Two strictly correlated electrons in a harmonic dot

In the continuous plane, two electrons have the angle-averaged density ρ of oscillator orbitals of unit length. By radial nodes and angular momentum, the occupations are 1 in (0, 0) and 1 in (0, 1). Pairs at distance d repel with w = 1/d. V is the least mean repulsion of any plan, a joint distribution of the two positions with density ρ.

Bounds on the repulsion are rounded outwards (lower ones down, upper ones up). Gaps come from the printed numbers.

The distance is at most r₁ + r₂, with equality on opposite sides of the centre. Its mean is therefore at most ∫rρ ≈ 1·0.8862 + 1·1.329 ≈ 2.215, and as w is falling and convex, V ≥ w(∫rρ) ≥ 0.451. Placing the second electron at −r₁ gives V ≤ ∫ρ/(4r) ≤ 0.665. Convexity also makes it best to match small radii with large ones, since swapping partners brings two distances closer together whenever one pair has both larger radii. With N(r) the mean number within r, the optimal plan has N(r₁) = t and N(r₂) = 2 − t, for t uniform in (0, 1). The two radii meet at r = 1.07.

To bound its energy, cut t into K equal slices. Since w is convex, a pair's mean repulsion in a slice is at least w at its mean distance (Jensen), and at most the chord of w there, drawn across all distances that the positions' ranges allow (w at the least, if they are unbounded). For K = 5, with the chords from unrounded radii:
t | inner radius | outer radius | mean distance | repulsion ≥ | ≤
0 to 0.2 | 0 to 0.449 | 1.81 to ∞ | 0.2985 + 2.097 | 0.417 | 0.553
0.2 to 0.4 | 0.449 to 0.640 | 1.55 to 1.81 | 0.5490 + 1.668 | 0.451 | 0.456
0.4 to 0.6 | 0.640 to 0.794 | 1.36 to 1.55 | 0.7188 + 1.453 | 0.460 | 0.464
0.6 to 0.8 | 0.794 to 0.934 | 1.21 to 1.36 | 0.865 + 1.29 | 0.464 | 0.468
0.8 to 1 | 0.934 to 1.07 | 1.07 to 1.21 | 1.002 + 1.140 | 0.466 | 0.469

Averaging over the slices, with the last upper bound standing for V in gap/V:
K | V ≥ | V ≤ | gap/V | time
1 | 0.451 | 0.935 | 107% | <0.01 s
2 | 0.451 | 0.584 | 29% | <0.01 s
5 | 0.4516 | 0.4820 | 6.7% | <0.01 s
20 | 0.4523 | 0.4560 | 0.82% | 0.04 s
100 | 0.45241 | 0.45280 | 0.086% | 0.1 s
500 | 0.452426 | 0.452474 | 0.011% | 0.6 s

The dual certificate is the Kantorovich potential u, with u′(r) = w′(r + f), where f is the partner's radius, and u(∞) = 0. Then u(r₁) + u(r₂) − w(d) is greatest on the plan, where it equals 0.873, so V = ∫ρu − 0.873. Uncertified values:
r | N(r) | f | w(r + f) | u(r) | u(f)
0.1 | 0.010 | 2.60 | 0.370 | 0.862 | 0.381
0.22 | 0.048 | 2.23 | 0.408 | 0.844 | 0.438
0.39 | 0.152 | 1.90 | 0.437 | 0.813 | 0.497
0.55 | 0.299 | 1.66 | 0.452 | 0.781 | 0.543
0.68 | 0.449 | 1.50 | 0.459 | 0.754 | 0.578
0.79 | 0.594 | 1.37 | 0.463 | 0.731 | 0.605
0.9 | 0.750 | 1.248 | 0.466 | 0.707 | 0.632
1 | 0.896 | 1.14 | 0.467 | 0.685 | 0.654
1.1 | 1.043 | 1.04 | 0.467 | 0.664 | 0.676
1.3 | 1.319 | 0.852 | 0.465 | 0.620 | 0.718
1.5 | 1.552 | 0.679 | 0.459 | 0.577 | 0.755
1.9 | 1.848 | 0.390 | 0.437 | 0.497 | 0.813